The Jordan–Wigner solution of a cluster–Ising model on an open chain of six sites

Each site has a spin ½ with Pauli matrices X, Y, Z, and a string is a product of these. Enclose the lowest eigenvalue E₀ of
  (a) H = −3X₁Z₂X₃ + X₂Z₃X₄ + X₃Z₄X₅ − 3X₄Z₅X₆ − 2Y₁Y₂ − 2Y₂Y₃ − 2Y₃Y₄ − 2Y₄Y₅ − 2Y₅Y₆
  (b) H = 2X₁Z₂X₃ − 3X₂Z₃X₄ − 3X₃Z₄X₅ + 2X₄Z₅X₆ − 2Y₁Y₂ − 2Y₂Y₃ − Y₃Y₄ − 2Y₄Y₅ − 2Y₅Y₆
  (c) H = −3X₁Z₂X₃ − X₂Z₃X₄ − X₃Z₄X₅ − 3X₄Z₅X₆ + Y₁Y₂ − Y₂Y₃ + Y₃Y₄ − Y₄Y₅ + Y₅Y₆
  (d) H = −X₁Z₂X₃ − X₂Z₃X₄ − X₃Z₄X₅ − X₄Z₅X₆ + 2Y₁Y₂ + Y₂Y₃ + Y₃Y₄ + Y₄Y₅ + 2Y₅Y₆

Bounds, including intermediate ones, are rounded outwards (lower ones down, upper ones up). Percentages come from the rounded numbers as printed.

(a) Let aⱼ = Z₁⋯Zⱼ₋₁Xⱼ and bⱼ = Z₁⋯Zⱼ₋₁Yⱼ, which all anticommute and square to 1. Then X₁Z₂X₃ = ia₃b₁, X₂Z₃X₄ = ia₄b₂, X₃Z₄X₅ = ia₅b₃, X₄Z₅X₆ = ia₆b₄, Y₁Y₂ = ia₁b₂, Y₂Y₃ = ia₂b₃, Y₃Y₄ = ia₃b₄, Y₄Y₅ = ia₄b₅, Y₅Y₆ = ia₅b₆. So H = Σ Mⱼₖ iaⱼbₖ. Rotating the a's and the b's separately makes M diagonal, so the levels are Σ ±ε over its singular values ε.

Here M = [[0, −2, 0, 0, 0, 0], [0, 0, −2, 0, 0, 0], [−3, 0, 0, −2, 0, 0], [0, 1, 0, 0, −2, 0], [0, 0, 1, 0, 0, −2], [0, 0, 0, −3, 0, 0]] and MMᵀ = [[4, 0, 0, −2, 0, 0], [0, 4, 0, 0, −2, 0], [0, 0, 13, 0, 0, 6], [−2, 0, 0, 5, 0, 0], [0, −2, 0, 0, 5, 0], [0, 0, 6, 0, 0, 9]], with characteristic polynomial x⁶ − 40x⁵ + 590x⁴ − 4232x³ + 15745x² − 28960x + 20736 = (x² − 9x + 16)²(x² − 22x + 81). Its roots x = ε² give
  ε² = 9/2 − √17/2, so 1.561 < ε < 1.562, twice
  ε² = 9/2 + √17/2, so 2.561 < ε < 2.562, twice
  ε² = 11 − 2√10, so 2.162 < ε < 2.163
  ε² = 11 + 2√10, so 4.162 < ε < 4.163
The lowest level is at least −1.562 − 1.562 − 2.163 − 2.562 − 2.562 − 4.163 = −14.574 and at most −14.568.

So −14.574 ≤ E₀ ≤ −14.568, and the gap 2ε to the next level is at least 3.122. The term-by-term bound, −18, is 24% deeper than this lower bound.

(b) Here M = [[0, −2, 0, 0, 0, 0], [0, 0, −2, 0, 0, 0], [2, 0, 0, −1, 0, 0], [0, −3, 0, 0, −2, 0], [0, 0, −3, 0, 0, −2], [0, 0, 0, 2, 0, 0]] and MMᵀ = [[4, 0, 0, 6, 0, 0], [0, 4, 0, 0, 6, 0], [0, 0, 5, 0, 0, −2], [6, 0, 0, 13, 0, 0], [0, 6, 0, 0, 13, 0], [0, 0, −2, 0, 0, 4]], with characteristic polynomial x⁶ − 43x⁵ + 643x⁴ − 3977x³ + 10288x² − 11008x + 4096 = (x − 16)²(x − 1)²(x² − 9x + 16). Its roots x = ε² give
  ε² = 16, so ε = 4, twice
  ε² = 1, so ε = 1, twice
  ε² = 9/2 − √17/2, so 1.561 < ε < 1.562
  ε² = 9/2 + √17/2, so 2.561 < ε < 2.562
The lowest level is at least −1 − 1 − 1.562 − 2.562 − 4 − 4 = −14.124 and at most −14.122.

So −14.124 ≤ E₀ ≤ −14.122, and the gap 2ε to the next level is at least 2. The term-by-term bound, −19, is 35% deeper than this lower bound.

(c) Here M = [[0, 1, 0, 0, 0, 0], [0, 0, −1, 0, 0, 0], [−3, 0, 0, 1, 0, 0], [0, −1, 0, 0, −1, 0], [0, 0, −1, 0, 0, 1], [0, 0, 0, −3, 0, 0]] and MMᵀ = [[1, 0, 0, −1, 0, 0], [0, 1, 0, 0, 1, 0], [0, 0, 10, 0, 0, −3], [−1, 0, 0, 2, 0, 0], [0, 1, 0, 0, 2, 0], [0, 0, −3, 0, 0, 9]], with characteristic polynomial x⁶ − 25x⁵ + 206x⁴ − 701x³ + 1006x² − 505x + 81 = (x² − 3x + 1)²(x² − 19x + 81). Its roots x = ε² give
  ε² = 3/2 − √5/2, so 0.618 < ε < 0.619, twice
  ε² = 3/2 + √5/2, so 1.618 < ε < 1.619, twice
  ε² = 19/2 − √37/2, so 2.541 < ε < 2.542
  ε² = 19/2 + √37/2, so 3.541 < ε < 3.542
The lowest level is at least −0.619 − 0.619 − 1.619 − 1.619 − 2.542 − 3.542 = −10.56 and at most −10.554.

So −10.560 ≤ E₀ ≤ −10.554, and the gap 2ε to the next level is at least 1.236. The term-by-term bound, −13, is 23% deeper than this lower bound.

(d) Here M = [[0, 2, 0, 0, 0, 0], [0, 0, 1, 0, 0, 0], [−1, 0, 0, 1, 0, 0], [0, −1, 0, 0, 1, 0], [0, 0, −1, 0, 0, 2], [0, 0, 0, −1, 0, 0]] and MMᵀ = [[4, 0, 0, −2, 0, 0], [0, 1, 0, 0, −1, 0], [0, 0, 2, 0, 0, −1], [−2, 0, 0, 2, 0, 0], [0, −1, 0, 0, 5, 0], [0, 0, −1, 0, 0, 1]], with characteristic polynomial x⁶ − 15x⁵ + 81x⁴ − 192x³ + 204x² − 96x + 16 = (x² − 3x + 1)(x² − 6x + 4)². Its roots x = ε² give
  ε² = 3/2 − √5/2, so 0.618 < ε < 0.619
  ε² = 3/2 + √5/2, so 1.618 < ε < 1.619
  ε² = 3 − √5, so 0.874 < ε < 0.875, twice
  ε² = 3 + √5, so 2.288 < ε < 2.289, twice
The lowest level is at least −0.619 − 0.875 − 0.875 − 1.619 − 2.289 − 2.289 = −8.566 and at most −8.560.

So −8.566 ≤ E₀ ≤ −8.560, and the gap 2ε to the next level is at least 1.236. The term-by-term bound, −11, is 28% deeper than this lower bound.